Elementary eigenfunctions of C⁵⁺ beside an antiproton at E = −1/2

An electron in ℝ³ has H = −½Δ − 6/r_A + 1/r_B in atomic units, with A and B fixed R apart. In ξ = (r_A+r_B)/R and η = (r_B−r_A)/R, some eigenfunctions are an exponential times a polynomial. At which distances does that happen for axial angular momentum 2 and energy −1/2? Which levels are these, and what bounds follow at other R?

Bounds are rounded outwards (lower ones down, upper ones up). Slacks come from the printed bounds.

Put p = (1/2)R and ψ = (x+iy)²f(ξ)g(η), with AB along z. Then 2r_Ar_B(H + 1/2) acts on fg as X + Y, where
X = −(ξ²−1)∂² − 6ξ∂ + p²(ξ²−1) − 10pξ and Y = −(1−η²)∂² + 6η∂ + p²(1−η²) − 14pη,
the last coefficients being R times the charges' sum 5 and difference 7. A solution needs Xf = αf and Yg = −αg. With s = ξ − 1, X acts as follows on the powers of s that multiply e^(−ps):
1 → −4p − 4ps,
s → −6 − 6s − 2ps²,
s² → −16s + (4p − 14)s².
So it keeps polynomials of degree 2. In w = −η − 1, −Y has the same form, and keeps those of degree 4:
1 → −8p − 8pw,
w → −6 + (−4p − 6)w − 6pw²,
w² → −16w − 14w² − 4pw³,
w³ → −30w² + (4p − 24)w³ − 2pw⁴,
w⁴ → −48w³ + (8p − 36)w⁴.

The leading minors of α minus the first tridiagonal matrix are
α + 4p,
α² + 4pα + 6α,
α³ + 20α² − 16p²α + 84α − 128p².
The leading minors of α minus the second tridiagonal matrix are
α + 8p,
α² + 12pα + 6α + 32p²,
α³ + 12pα² + 20α² + 32p²α + 72pα + 84α − 320p²,
α⁴ + 8pα³ + 44α³ − 16p²α² + 160pα² + 564α² − 128p³α − 1280p²α + 672pα + 2016α − 2560p³ − 7680p²,
α⁵ + 80α⁴ − 80p²α³ + 2148α³ − 4288p²α² + 22320α² + 1024p⁴α − 66048p²α + 72576α + 20480p⁴ − 276480p².
Eliminating α, the two determinants share a root, for p ≠ 0, exactly when 2p² − 5 = 0 or 4p² + 9 = 0. That has one positive root. The zeros of f on ξ > 1 and of g on |η| < 1 then say which level it is, by Sturm's theorem, and it is named after its united-atom limit.

p ≈ 1.581, R₀ in [3.1622, 3.1623], α ≈ −16.00: f ≈ (ξ+0.63)ξe^(−pξ) has no node and g ≈ (η+4.58)(η+2.55)(η−0.12)(η−0.68)e^(pη) has 2 nodes, so this is 5gδ.

By the virial theorem the product RE falls along a level as R grows. So (−1/2)R₀/R is a lower bound at every R < R₀, and an upper bound at every R > R₀. Here it is beside enclosures from long Laguerre and Legendre series with proved tails, the slack being its distance from their nearer end:
level | R | bound | enclosure | slack/(−E)
5gδ | 3 | E ≥ −0.5271 | [−0.4991, −0.4990] | 5.6%
5gδ | 3.3 | E ≤ −0.4791 | [−0.5010, −0.5009] | 4.4%